Lehmann's bounds on three ³Σu⁺ levels of He₄⁶⁺ (line with spacings R, 2R and R, R = 1.25 bohr)

Two electrons move in the continuum around fixed nuclei: He(1), He(2), He(3) and He(4) lie on a line in that order, with spacings R, 2R and R, where R = 1.25. In atomic units Ĥ = h₁ + h₂ + 1/r₁₂, with h = −∇²/2 − 2/r_He(1) − 2/r_He(2) − 2/r_He(3) − 2/r_He(4). Energies omit the nuclear repulsion, 2·4/1.25 + 4/2.5 + 2·4/3.75 + 4/5 ≈ 10.933. The point group is D∞h, of whose rotations about the z axis only multiples of 45° are used to sort the states. In the sector ³Σu⁺ (transforming like z), the levels are E₀ ≤ E₁ ≤ …, with each multiplet counted once. Enclose the lowest few together.

Energy bounds are rounded outwards (lower ones and ρ down, upper ones up), and certified gaps are rounded up. Heights above E₀ and their percentages come from the printed bounds.

The states of h below −2.02 are counted by the eigenvalues above 1 of its Birman–Schwinger kernel. Expanding that in 1540 Sturmians, with a bound on the rest, shows that eigenvalue number 14 is at most 0.974, so there are only 13: 4×σg + 3×σu + 2×πu + πg. Gaussian orbitals |i⟩ approximate those, and πu + πg + σg more allow for correlation. Bounds on their residuals prove h ≥ Σ eᵢ|i⟩⟨i| − 2.02(1 − P), where P projects on all 18. These are the main ones used below, with their radius about the centre of charge, their mean inverse distance from each kind of centre (which shows where they sit) and their e:

orbital | √⟨r²⟩ | ⟨1/r_He(1)⟩ | ⟨1/r_He(2)⟩ | e
1σg | 1.84 | 0.74 | 1.05 | −5.152
1σu | 1.91 | 0.78 | 1.04 | −5.103
2σg | 2.18 | 0.92 | 0.74 | −3.999
2σu | 2.27 | 0.95 | 0.84 | −3.836
3σg | 2.0 | 0.45 | 0.73 | −2.672
3σu | 2.9 | 0.43 | 0.45 | −2.176
4σg | 2.5 | 0.46 | 0.50 | −2.166

Without repulsion a configuration has its bare energy, the sum of its e. A state with an electron outside P is only known to lie above −5.152 − 2.02 = −7.172, a ceiling on every bound from these orbitals. Bazley's projection restores part of the repulsion: by Cauchy–Schwarz, 1/r₁₂ is at least the operator that is (Q r₁₂ Q)⁻¹ on a set Q of configurations and 0 elsewhere, so that replacement lowers every level.

Alone in Q, a configuration is lifted by 1/⟨r₁₂⟩, which is less than its true ⟨1/r₁₂⟩, while the others stay at their bare energies. The lowest few are:

sector | configuration | bare | ⟨r₁₂⟩ | bare + 1/⟨r₁₂⟩ | ⟨1/r₁₂⟩
³Σu⁺ | 1σg 1σu | −5.152 − 5.103 = −10.255 | 3.438 | −9.96 | 0.312
³Σu⁺ | 1σu 2σg | −5.103 − 3.999 = −9.102 | 2.692 | −8.73 | 0.512
³Σu⁺ | 1σg 2σu | −5.152 − 3.836 = −8.988 | 2.628 | −8.61 | 0.518
³Σu⁺ | 2σg 2σu | −3.999 − 3.836 = −7.835 | 3.932 | −7.58 | 0.297
³Σu⁺ | 1σu 3σg | −5.103 − 2.672 = −7.775 | 2.534 | −7.38 | 0.483
³Σu⁺ | 1σg 3σu | −5.152 − 2.176 = −7.328 | 3.181 | −7.01 | 0.391
³Σu⁺ | 1σu 4σg | −5.103 − 2.166 = −7.269 | 2.880 | −6.92 | 0.442

That projection supplies a ρ ≤ Eₙ. Take the lowest n Ritz functions ψ of K correlated Gaussians, with upper bounds λ and residuals r = (Ĥ − λ)ψ. If their matrix of (Ĥ − x)(Ĥ − ρ) has k negative eigenvalues, then at least k levels lie between x and ρ, so Eₙ₋ₖ > x. That is Lehmann's bound. Even with half its kinetic energy, h is certified to stay above −8.9. So with T the electrons' kinetic energy and any s > 0, Ĥ + c ≥ (T + s)/2 for c = 17.8 + s/2. Dividing the product by Ĥ + c gives a weighted bound, in which (ρ + c)μ takes the place of ‖r‖² when x is near λ, for a certified μ ≥ 2⟨r|(T + s)⁻¹|r⟩. For comparison, "one by one" estimates the gap from applying that to single functions from the top down, each taking as its ρ the better of the result for the level above and Bazley's bound on it.

³Σu⁺ has 5·3 (σg⊗σu) + 3·2 (πu⊗πg) = 21 configurations. With Q made from the lowest orbitals:

orbitals | size of Q | E₀ ≥ | E₁ ≥ | E₂ ≥ | E₃ ≥
2 | 1 | −9.965 | −9.102 | −8.988 | −7.835
3 | 2 | −9.955 | −8.988 | −8.708 | −7.835
4 | 4 | −9.951 | −8.753 | −8.416 | −7.775
7 | 6 | −9.951 | −8.748 | −8.404 | −7.555
13 | 14 | −9.950 | −8.744 | −8.399 | −7.549
15 | 15 | −9.950 | −8.744 | −8.399 | −7.549
18 | 21 | −9.950 | −8.743 | −8.397 | −7.549

Take n = 3, ρ = −7.549, s = 5 and c = 20.3. In brackets is each Ritz value's gap to its weighted lower bound, with both rounded outwards:

K | λ₀ | λ₁ | λ₂ | seconds
12 | −9.889 (1.110) | −8.672 (1.772) | −8.234 (1.477) | 0.3
24 | −9.932 (0.157) | −8.718 (0.368) | −8.319 (0.699) | 0.5
48 | −9.9442 (0.0256) | −8.731 (0.072) | −8.343 (0.141) | 1.7
96 | −9.9460 (0.0043) | −8.7340 (0.0096) | −8.347 (0.021) | 6.8
192 | −9.94629 (0.00030) | −8.73434 (0.00086) | −8.3479 (0.0021) | 26
384 | −9.946309 (0.000034) | −8.73437 (0.00012) | −8.34798 (0.00022) | 110

At K = 384, the certified gaps compare with the estimates from the matrix's diagonal alone:

level | ‖r‖²/(ρ − λ) | unweighted gap | μ(ρ + c)/(ρ − λ) | weighted gap | one by one
E₀ | 0.162/2.397309 ≈ 0.068 | 0.068 | 6.31×10⁻⁶·12.751/2.397309 ≈ 3.4×10⁻⁵ | 0.000034 | 6.0×10⁻⁵
E₁ | 0.170/1.18537 ≈ 0.14 | 0.15 | 1.00×10⁻⁵·12.751/1.18537 ≈ 0.00011 | 0.00012 | 0.00031
E₂ | 0.175/0.79898 ≈ 0.22 | 0.22 | 1.29×10⁻⁵·12.751/0.79898 ≈ 0.00021 | 0.00022 | 0.00021

level | leading configurations (uncertified) | best enclosure | height above E₀
E₀ | 1σg 1σu over 99% | [−9.946343, −9.946309] | —
E₁ | 1σu 2σg 64%, 1σg 2σu 34% | [−8.73449, −8.73437] | [1.211819, 1.211973] (±0.0064%)
E₂ | 1σg 2σu 64%, 1σu 2σg 34% | [−8.34820, −8.34798] | [1.598109, 1.598363] (±0.0079%)